Saturation field of competing exchange on the pendant-spin Shastry–Sutherland lattice, J = (1, 0.8, −1)

Spins 1/2 sit on the infinite Shastry–Sutherland lattice with one extra site hanging from every site. Its 2D cell has eight sites (A1 to A4, B1 to B4), and A2(−1,0) is A2 shifted by (−1,0) cells. Each cell's 14 bonds form three symmetry classes:
class 1, J₁ = 1: A1–A2, A1–A2(−1,0), A1–A4, A1–A4(0,1), A2–A3, A2–A3(0,1), A3–A4, A3–A4(1,0) (making a connected net)
class 2, J₂ = 0.8: A1–A3(−1,1), A2–A4 (making dimers)
class 3, J₃ = −1: A1–B4, A2–B3, A3–B1, A4–B2 (to the pendant sites, making dimers)
H = Σ J Sᵢ·Sⱼ − h Σ Sᶻᵢ counts each bond once, with ħ = 1. Bound h*, the least h at which the fully polarized state is a ground state.

Bounds are rounded outwards (lower ones down, upper ones up). Gaps come from the printed bounds.

Let p₁, p₂, p₃ average the singlet projector Π = 1/4 − S·S by class, and n average ν = 1/2 − Sᶻ. A cell's energy exceeds the polarized state's by −8p₁ − 1.6 p₂ + 4p₃ + 8hn. Since 0 ≤ Πᵢⱼ ≤ νᵢ + νⱼ, and the antiferromagnetic couplings sum to 4.8 at A1 and 0 at B1, h* ≤ 4.8.

Give a magnon, or one flipped spin, the amplitudes u = 8, −8, 8, −8, 1, −1, −1, 1 on A1, A2, A3, A4, B1, B2, B3, B4 in every cell. A bond's Π is then (Δu)²/2, and by class Σ(Δu)² is 8 × 16² = 2048, 0 and 4 × 7² = 196. So h* ≥ (2048 − 196)/(2 × 260) = 463/130 > 3.561.

A search for compact bound states of two, three or four magnons found none that beats one magnon.

Spread the coefficients of −8p₁ − 1.6 p₂ + 4p₃ + 8hn over a cluster to make an operator W, perhaps with added terms whose weights cancel over equivalent places. If W ≥ 0, then summing its symmetry copies shows that no state lies below the polarized one, so h* ≤ h. Here is one of 12 clusters tried with tuned weights, the best trade-off of bound and simplicity in its size range:
I, a class-2 bond with four of its eight neighbours: A1, A3(−1,1), A2(−1,0), A4(0,1), B4, B1(−1,1)
The table has the best h at which a search by Newton's method certified each, to 0.001, with the number of free weights in brackets.
cluster | sites | equal weights | tuned weights | added pair terms | added three-site terms | gap relative to 3.561 | seconds
I | 6 | 3.609 | 3.562 (1) | none free | none free | 0.028% | 0.8

At h = 3.57, number the sites of I from 1 to 6 and share out these weights evenly:
Π, class 1, total −8: −8 over 1–3, 1–4, 2–3, 2–4
Π, class 2, total −1.6: −1.6 over 1–2
Π, class 3, total 4: 4 over 1–5, 2–6
ν, A sites, total 14.28: 6.28 over 1, 2; 8 over 3, 4
ν, B sites, total 14.28: 14.28 over 5, 6
With 1 to 6 flipped spins, W's lowest levels are 0.0085, 2.0, 7.7, 14, 21, 29. Interval Cholesky factorization proves W ≥ 0.0084 outside the polarized state, where it vanishes, so h* ≤ 3.57. The table's 3.562 comes from a separate certificate at that h, with the weights tuned to seven decimals.

The best upper bound is the table's entry for I with tuned weights, whose certificate isn't printed. So 3.561 ≤ h* ≤ 3.562. The two sides are only 0.001 apart.